Ground-state bootstrap of a pair of quartic oscillators

On the whole of ℝ², with ħ = 1, H = ½(p_x² + p_y²) + V and
  V = 0.1(x⁴ + y⁴) + 0.5xy.
Bound the ground energy E₀ on both sides.

Bounds, including derived ones, are rounded outwards (lower ones down, upper ones up). Widths and growth factors come from the printed numbers, and keep two significant digits.

Expanded, V = 0.1x⁴ + 0.1y⁴ + 0.5xy. The ground state is invariant under (x, y) → (−x, −y) and (x, y) → (y, x). The partial derivatives of V are
  V_x = 0.4x³ + 0.5y
  V_y = 0.4y³ + 0.5x
Stationarity, ⟨[H, O]⟩ = 0, gives
  O = xp_x: ⟨p_x²⟩ = 0.4⟨x⁴⟩ + 0.5⟨xy⟩
So E₀ = ⟨ε⟩, with ε = 0.3x⁴ + 0.3y⁴ + xy.

Every state has ⟨O†O⟩ ≥ 0, and the ground state also has ⟨O†[H, O]⟩ ≥ 0, as O cannot lower its energy. For O = ∂_x + W, with a polynomial W, these are ⟨P⟩ ≥ 0 and ⟨N⟩ ≥ 0, where
  P = xV_x + W² − W_x, N = ½V_xx − 2WV_x + 0.5|∇W|², and likewise in the other variables.

From below:
  O = ∂_x + 0.6x + 0.4y: P₁ = 0.4x⁴ + 0.36x² + 0.98xy + 0.16y² − 0.6
  O = ∂_y + 0.4x + 0.6y: P₂ = 0.4y⁴ + 0.16x² + 0.98xy + 0.36y² − 0.6
  ε − 0.5P₁ − 0.5P₂ = 0.1x⁴ + 0.1y⁴ − 0.26x² + 0.02xy − 0.26y² + 0.6
This equals 0.22 + Σ vᵀGv, where the positive pivots of G's Gaussian elimination show that it is a sum of squares:
  v = (y², x², 1), G = [0.1, 0, −0.1355; 0, 0.1, −0.1355; −0.1355, −0.1355, 0.38], pivots ≈ 0.10, 0.10, 0.013
  v = (y, x), G = [0.011, 0.01; 0.01, 0.011], pivots ≈ 0.011, 0.0019
Hence E₀ ≥ 0.22.

From above:
  O = ∂_x + 1.4x + 0.1y: N₃ = −1.12x⁴ − 0.08x³y + 0.6x² − 1.4xy − 0.1y² + 0.985
  O = ∂_y + 0.1x + 1.4y: N₄ = −0.08xy³ − 1.12y⁴ − 0.1x² − 1.4xy + 0.6y² + 0.985
  −ε − 0.33N₃ − 0.33N₄ = 0.0696x⁴ + 0.0264x³y + 0.0264xy³ + 0.0696y⁴ − 0.165x² − 0.076xy − 0.165y² − 0.6501
This equals −0.88 + vᵀGv:
  v = (y², xy, x², 1), G = [0.0696, 0.0132, −0.005, −0.0825; 0.0132, 0.01, 0.0132, −0.038; −0.005, 0.0132, 0.0696, −0.0825; −0.0825, −0.038, −0.0825, 0.2299], pivots ≈ 0.070, 0.0075, 0.043, 0.015
Hence E₀ ≤ 0.88.

Give weight 1 to x and y and weight 2 to each momentum. Both conditions, for all O up to a total weight, and stationarity, for products of two such O, form a semidefinite program in the moments. Its least and greatest ⟨H⟩ bound E₀, and its duals are checked exactly. The width between the bounds is relative to the zero-point energy, E₀ − min V ≈ 0.866.

constraints | free moments | lower | upper | width | seconds
⟨V⟩ with position moments only | 5 | −0.3126 | none | — | 0.03
weight 2, without ⟨O†[H, O]⟩ ≥ 0 | 5 | 0.246 | none | — | 0.04
weight 2 (8 operators) | 5 | 0.246 | 0.836 | 0.68 | 0.07
weight 3 (16 operators) | 10 | 0.5488 | 0.608 | 0.068 | 0.1
weight 4 (30 operators) | 16 | 0.553576 | 0.5552 | 0.0019 | 0.2
weight 5 (50 operators) | 25 | 0.55361992 | 0.5536259 | 6.9×10⁻⁶ | 0.4
weight 6 (80 operators) | 35 | 0.553620092 | 0.553620117 | 2.9×10⁻⁸ | 0.9

Trial states give E₀ ≤ 0.621 (Hartree product) and E₀ ≤ 0.553620095 (44 oscillator states a variable). The bootstrap's upper bound passes the first at weight 3.

With constraints left out at weight 4, each bound's distance from the opposite end of the best interval, [0.553620092, 0.553620095], grows by the factor in brackets:

restriction | lower | upper
momenta appear in no product | 0.5455 (×180) | 0.778 (×140)
no product of two momenta | 0.55329 (×7.5) | 0.5559 (×1.4)
no O above weight 2 mixes variables | 0.55304 (×13) | 0.5623 (×5.5)
⟨O†O⟩ only without momenta | 0.403 (×3400) | 0.615 (×39)
⟨O†O⟩ only to weight 3 | 0.5508 (×64) | 0.580 (×17)

The same constraints bound other means. The further columns are uncertified.

mean of | certified at weight 4 | a loose optimum at weight 2, without ⟨O†[H, O]⟩ ≥ 0 | Hartree product state
x² | [0.7393, 0.7441] | 1.37 | 0.62
xy | [−0.2988, −0.2934] | −0.88 | 0 within 10⁻⁴
x⁴ | [1.412, 1.423] | 1.88 | 1.03
p_x² | [0.4181, 0.4197] | 0.31 | 0.41

O = x − y − 0.04x³ + 0.03x²y − 0.03xy² + 0.04y³ has zero mean, ⟨O[H, O]⟩ ≤ 0.7812 and ⟨O²⟩ ≥ 1.6466, so E₁ − E₀ ≤ 0.475 (diagonalization gives 0.470). The variance of x is at least 0.739, so the dipole sum rule makes its polarizability at least 4 × 0.739² ≥ 2.184. The harmonic approximation min V + ½Σω, with min V ≈ −0.3125 and ω ≈ 1, 1.414, gives 0.8945, which is provably too high.